Choosing moments to bound the energy of a complete bipartite graph of 2 and 4 sites in the attractive Hubbard model

The six sites have one orbital each, and the eight bonds are 2–3, 1–3, 1–4, 1–5, 1–6, 2–4, 2–5 and 2–6. The Hamiltonian is H = −t Σ hᵢⱼ + U Σ nᵢ↑nᵢ↓, where hᵢⱼ = Σσ (c†ᵢσ cⱼσ + h.c.) hops along a bond. Here t = 1 and U = −4, so energies are in units of t.

E₀ is the lowest energy of this finite lattice model with four electrons. Which of nine families of constraints raise a lower bound on it most cheaply?

Bounds are rounded outwards (lower ones down, upper ones up). Unless stated otherwise, gaps and percentages come from the printed numbers.

The one-electron levels are ±2.828 and 0 (four times), so four free electrons leave an open shell, with two in the four orbitals at 0, at a total of −5.66. With the interaction, the best determinant found gives E₀ ≤ −11.08649, and a numerical eigenvector of spin 0 over 225 determinants gives E₀ ≤ −11.30555. Their difference, 0.21906, serves as the correlation energy.

A ground state makes the matrix ⟨A†B⟩ positive semidefinite for A, B in any list of operators, and has ⟨A†(Σnᵢ − 4)⟩ = 0, so the least ⟨H⟩ under these conditions is a lower bound. The first list has 1, cᵢσ, nᵢ, nᵢ↑nᵢ↓, cᵢ↑cᵢ↓, the spins Sᵢ and their adjoints. Averaging over spin rotations and the 48 permutations of the sites that preserve H leaves 23 unknown moments, and the bound is −13.65686, which up to rounding is the free value plus U for two pairs. No state has the optimal moments found. They make site 1 empty, single and double with probabilities p₀ = 0.650, p₁ = 0.000 and p₂ = 0.350, for which Cauchy–Schwarz limits √(⟨h₁₃⟩² + ⟨h₁₄⟩² + ⟨h₁₅⟩² + ⟨h₁₆⟩²) to √(8p₁)(√p₀ + √p₂) = 0.00, yet they have √(0.707² + 0.707² + 0.707² + 0.707²) = 1.41.

At site 1 the equations of motion are
  [c₁↑, H] = −c₃↑ − c₄↑ − c₅↑ − c₆↑ − 4n₁↓c₁↑,
  [n₁↓c₁↑, H] = −4n₁↓c₁↑ − (n₁↓c₃↑ − S⁻₁c₃↓ + c†₃↓c₁↑c₁↓) − (n₁↓c₄↑ − S⁻₁c₄↓ + c†₄↓c₁↑c₁↓) − (n₁↓c₅↑ − S⁻₁c₅↓ + c†₅↓c₁↑c₁↓) − (n₁↓c₆↑ − S⁻₁c₆↓ + c†₆↓c₁↑c₁↓).
They suggest some of these nine candidates, each taken together with adjoints, spin-rotated images and i ↔ j:
- Hubbard operators: nᵢ↓cᵢ↑ on the 6 sites
- bond hops: c†ᵢσ cⱼσ′ on the 8 bonds
- bond pairs: cᵢσ cⱼσ′ on the 8 bonds
- spin-dressed electrons: Sᶻᵢcⱼ↑ + S⁻ᵢcⱼ↓ on the 8 bonds
- pair-dressed holes: c†ⱼ↓cᵢ↑cᵢ↓ on the 8 bonds
- electron triples: cᵢ↑cᵢ↓cⱼ↑ on the 8 bonds
- assisted hops: Σσ (nᵢ,−σ − ½)c†ᵢσ cⱼσ on the 8 bonds
- distant pair dressings: c†ₖ↓cᵢ↑cᵢ↓ on the 7 pairs i, k two bonds apart
- four-site density matrices: ρ ⪰ 0 on the 14 connected sets of four

Each round tries every candidate left. The table gives the share of the remaining gap that it closes, and in brackets the moments that it adds. Of those that close at least 2% and a third of the round's largest share, the best per added moment is kept. A row ends when its family is kept. We stop after four rounds. Figures for sets whose bounds aren't printed use unrounded values.

candidate | round 1 | round 2 | round 3 | round 4
Hubbard operators | 77% (7)
bond hops | 47% (17) | 0% (15) | 83% (0)
bond pairs | 0% (10) | 0% (8) | 0% (0) | 0% (0)
spin-dressed electrons | 28% (16) | 9% (17) | 74% (0) | 67% (0)
pair-dressed holes | 0% (15) | 18% (17) | 53% (0) | 24% (0)
electron triples | 0% (15) | 0% (13) | 0% (0) | 0% (0)
assisted hops | 42% (33) | 0% (28) | 61% (0) | 82% (0)
distant pair dressings | 0% (10) | 25% (11) | 29% (1) | 4% (1)
four-site density matrices | 77% (433) | 92% (426)

round | added | moments | largest block | seconds for the kept set | E₀ ≥ | gap/correlation energy
1 | Hubbard operators | 30 | 4 | 0.05 | −11.84754 | 247%
2 | four-site density matrices | 456 | 20 | 1.5 | −11.34809 | 19%
3 | bond hops | 456 | 20 | 1.5 | −11.31295 | 3.4%
4 | assisted hops | 456 | 20 | 0.8 | −11.30688 | 0.61%

The distant pair dressings work together with the Hubbard operators: they raise the bound by under 0.001 in round 1, but by 0.136 in round 2. Once the bond hops are in, the gain from spin-dressed electrons falls from 0.031 to 0.005. Leaving one family out of the final set multiplies its gap by 14 (Hubbard operators), 352 (four-site density matrices), 12 (bond hops) and 5.6 (assisted hops).

Here are some uncertified moments of the optima found, beside the symmetry-averaged trial state's. Spin correlations are left out where the energy needn't fix them yet.

moment | round 1 | round 2 | round 4 | trial state
⟨n₁⟩ | 0.870 | 1.212 | 1.367 | 1.380
⟨n₃⟩ | 0.565 | 0.394 | 0.316 | 0.310
⟨n₁↑n₁↓⟩ | 0.340 | 0.512 | 0.589 | 0.595
⟨n₃↑n₃↓⟩ | 0.236 | 0.142 | 0.104 | 0.101
⟨h₁₃⟩ | 0.670 | 0.623 | 0.616 | 0.615
⟨S₁·S₃⟩ | – | −0.036 | −0.032 | −0.032

The mean occupations per one-electron orbital, each rounded on its own, are:

level | round 1 | round 2 | round 4 | trial state
−2.828 | 1.917 | 1.848 | 1.849 | 1.849
0.000 | 0.515 | 0.516 | 0.511 | 0.511
2.828 | 0.022 | 0.087 | 0.107 | 0.108

With the multipliers checked in interval arithmetic, the families kept give −11.30688 ≤ E₀ ≤ −11.30555. For other values of U, here is the bracket with the first list and Hubbard operators, and the share of it that one more family closes.

U | −8 | −2 | 1 | 2 | 4 | 8 | 16
E₀ ≤ | −18.147 | −8.278 | −5.291 | −5.030 | −4.692 | −4.352 | −4.092
E₀ ≥ | −18.651 | −8.684 | −5.506 | −5.369 | −5.132 | −4.793 | −4.444
bond hops | 0% | 0% | 0% | 0% | 0% | 0% | 0%
bond pairs | 0% | 0% | 0% | 0% | 0% | 0% | 0%
spin-dressed electrons | 11% | 7% | 62% | 63% | 62% | 60% | 51%
pair-dressed holes | 22% | 15% | 2% | 2% | 2% | 2% | 2%
electron triples | 0% | 0% | 0% | 0% | 0% | 0% | 0%
assisted hops | 0% | 0% | 0% | 0% | 0% | 0% | 0%
distant pair dressings | 18% | 28% | 8% | 8% | 8% | 5% | 2%
four-site density matrices | 95% | 89% | 70% | 73% | 76% | 77% | 72%